A ground-state mean from energy bounds: the transverse-field Ising model on an infinite chain with bonds up to third neighbours

Each site has a spin ½ with Pauli matrices X, Y, Z, and a string is a product of these. H is the sum of h over all shifts of the site numbers. Its ground-state energy is e₀ for each copy of h. Enclose ⟨O⟩ in any ground state that those shifts leave unchanged, for
  (a) h = −3Z₁Z₂ − 3Z₁Z₃ − 3Z₁Z₄ − 4X₁
    O = Z₁Z₂ + Z₁Z₃ + Z₁Z₄
  (b) h = −3Z₁Z₂ − 3Z₁Z₃ − 2Z₁Z₄ − 4X₁
    O = Z₁Z₂ + Z₁Z₃ + Z₁Z₄
  (c) h = −3Z₁Z₂ − 2Z₁Z₃ − 3Z₁Z₄ − 2X₁
    O = X₁

Bounds are rounded outwards (lower ones down, upper ones up). Percentages come from the rounded numbers as printed.

(a) For an upper bound, take these blocks side by side (unnormalized, with Z = 1 on ↑), repeated every two sites:
  7|↑⟩ + |↓⟩ on site 1, with ⟨X₁⟩ = 7/25, ⟨Z₁⟩ = 24/25
  7|↑⟩ + |↓⟩ on site 2, with ⟨X₂⟩ = 7/25, ⟨Z₂⟩ = 24/25
A term's mean is the product of its parts' means in the blocks. The terms of h and of its shift by 1 give e₀ ≤ [−3·(24/25)·(24/25) − 3·(24/25)·(24/25) − 3·(24/25)·(24/25) − 4·(7/25) − 3·(24/25)·(24/25) − 3·(24/25)·(24/25) − 3·(24/25)·(24/25) − 4·(7/25)]/2 = −9.4144.

From here on, consider only states that H's shifts leave unchanged, so that a string and its shifts have the same mean. If K = h + λO has ⟨K⟩ ≥ L in every such state, then in a ground state λ⟨O⟩ is at least L minus the trial energy.

For λ = 3/2, K = −(3/2)Z₁Z₂ − (3/2)Z₁Z₃ − (3/2)Z₁Z₄ − 4X₁. On any set of mutually anticommuting strings P, Σ⟨P⟩² ≤ 1, because the operator Σ⟨P⟩P has the mean Σ⟨P⟩² and squares to that same number. These inequalities can be added with weights. The weighted sets
  1 × {Z₁Z₂, X₁}
  1 × {Z₁Z₃, X₁}
  1 × {Z₁Z₄, X₁}
add up to ⟨Z₁Z₂⟩² + ⟨Z₁Z₃⟩² + ⟨Z₁Z₄⟩² + 3⟨X₁⟩² ≤ 3. By Cauchy–Schwarz, with each squared coupling divided by its coefficient in that sum,
  ⟨K⟩² ≤ 3·((9/4)/1 + (9/4)/1 + (9/4)/1 + 16/3) = 145/4,
so ⟨O⟩ ≥ (−√(145/4) + 9.4144)/(3/2) ≥ 2.262.

For λ = −4, K = −7Z₁Z₂ − 7Z₁Z₃ − 7Z₁Z₄ − 4X₁. The weighted sets
  1 × {Z₁Z₂, X₁}
  1 × {Z₁Z₃, X₁}
  1 × {Z₁Z₄, X₁}
add up to ⟨Z₁Z₂⟩² + ⟨Z₁Z₃⟩² + ⟨Z₁Z₄⟩² + 3⟨X₁⟩² ≤ 3. By Cauchy–Schwarz,
  ⟨K⟩² ≤ 3·(49 + 49 + 49 + 16/3) = 457,
so ⟨O⟩ ≤ (√457 − 9.4144)/4 ≤ 2.991.

Hence 2.262 ≤ ⟨O⟩ ≤ 2.991, which is 12% of [−3, 3]. Numerically (uncertified, on a ring of 12 sites) ⟨O⟩ ≈ 2.851.

(b) For an upper bound, take these blocks side by side, repeated every two sites:
  7|↑⟩ + |↓⟩ on site 1, with ⟨X₁⟩ = 7/25, ⟨Z₁⟩ = 24/25
  7|↑⟩ + |↓⟩ on site 2, with ⟨X₂⟩ = 7/25, ⟨Z₂⟩ = 24/25
The terms of h and of its shift by 1 give e₀ ≤ [−3·(24/25)·(24/25) − 3·(24/25)·(24/25) − 2·(24/25)·(24/25) − 4·(7/25) − 3·(24/25)·(24/25) − 3·(24/25)·(24/25) − 2·(24/25)·(24/25) − 4·(7/25)]/2 = −8.4928.

For λ = 3/2, K = −(3/2)Z₁Z₂ − (3/2)Z₁Z₃ − (1/2)Z₁Z₄ − 4X₁. The weighted sets
  3 × {Z₁Z₂, X₁}
  3 × {Z₁Z₃, X₁}
  1 × {Z₁Z₄, X₁}
add up to 3⟨Z₁Z₂⟩² + 3⟨Z₁Z₃⟩² + ⟨Z₁Z₄⟩² + 7⟨X₁⟩² ≤ 7. By Cauchy–Schwarz,
  ⟨K⟩² ≤ 7·((9/4)/3 + (9/4)/3 + (1/4)/1 + 16/7) = 113/4,
so ⟨O⟩ ≥ (−√(113/4) + 8.4928)/(3/2) ≥ 2.118.

For λ = −4, K = −7Z₁Z₂ − 7Z₁Z₃ − 6Z₁Z₄ − 4X₁. The weighted sets
  6 × {Z₁Z₂, X₁}
  6 × {Z₁Z₃, X₁}
  5 × {Z₁Z₄, X₁}
add up to 6⟨Z₁Z₂⟩² + 6⟨Z₁Z₃⟩² + 5⟨Z₁Z₄⟩² + 17⟨X₁⟩² ≤ 17. By Cauchy–Schwarz,
  ⟨K⟩² ≤ 17·(49/6 + 49/6 + 36/5 + 16/17) = 6241/15,
so ⟨O⟩ ≤ (√(6241/15) − 8.4928)/4 ≤ 2.977.

Hence 2.118 ≤ ⟨O⟩ ≤ 2.977, which is 14% of [−3, 3]. Numerically ⟨O⟩ ≈ 2.810.

(c) For an upper bound, take the uniform mixture with Z₁Z₂ = Z₂Z₃ = 1, repeated every two sites. Only products of the fixed strings have nonzero means, so ⟨Z₁Z₃⟩ = ⟨Z₁Z₄⟩ = ⟨Z₂Z₄⟩ = ⟨Z₂Z₅⟩ = 1, ⟨X₁⟩ = ⟨X₂⟩ = 0. The terms of h and of its shift by 1 give e₀ ≤ [−3 − 2 − 3 − 3 − 2 − 3]/2 = −8.

For λ = 2, K = −3Z₁Z₂ − 2Z₁Z₃ − 3Z₁Z₄. The weighted sets
  3 × {Z₁Z₂}
  2 × {Z₁Z₃}
  3 × {Z₁Z₄}
add up to 3⟨Z₁Z₂⟩² + 2⟨Z₁Z₃⟩² + 3⟨Z₁Z₄⟩² ≤ 8. By Cauchy–Schwarz,
  ⟨K⟩² ≤ 8·(9/3 + 4/2 + 9/3) = 64,
so ⟨O⟩ ≥ (−√64 + 8)/2 ≥ 0.000.

For λ = −2, K = −3Z₁Z₂ − 2Z₁Z₃ − 3Z₁Z₄ − 4X₁. The weighted sets
  3 × {Z₁Z₂, X₁}
  2 × {Z₁Z₃, X₁}
  3 × {Z₁Z₄, X₁}
add up to 3⟨Z₁Z₂⟩² + 2⟨Z₁Z₃⟩² + 3⟨Z₁Z₄⟩² + 8⟨X₁⟩² ≤ 8. By Cauchy–Schwarz,
  ⟨K⟩² ≤ 8·(9/3 + 4/2 + 9/3 + 16/8) = 80,
so ⟨O⟩ ≤ (√80 − 8)/2 ≤ 0.473.

Hence 0.000 ≤ ⟨O⟩ ≤ 0.473, which is 24% of [−1, 1]. Numerically ⟨O⟩ ≈ 0.125.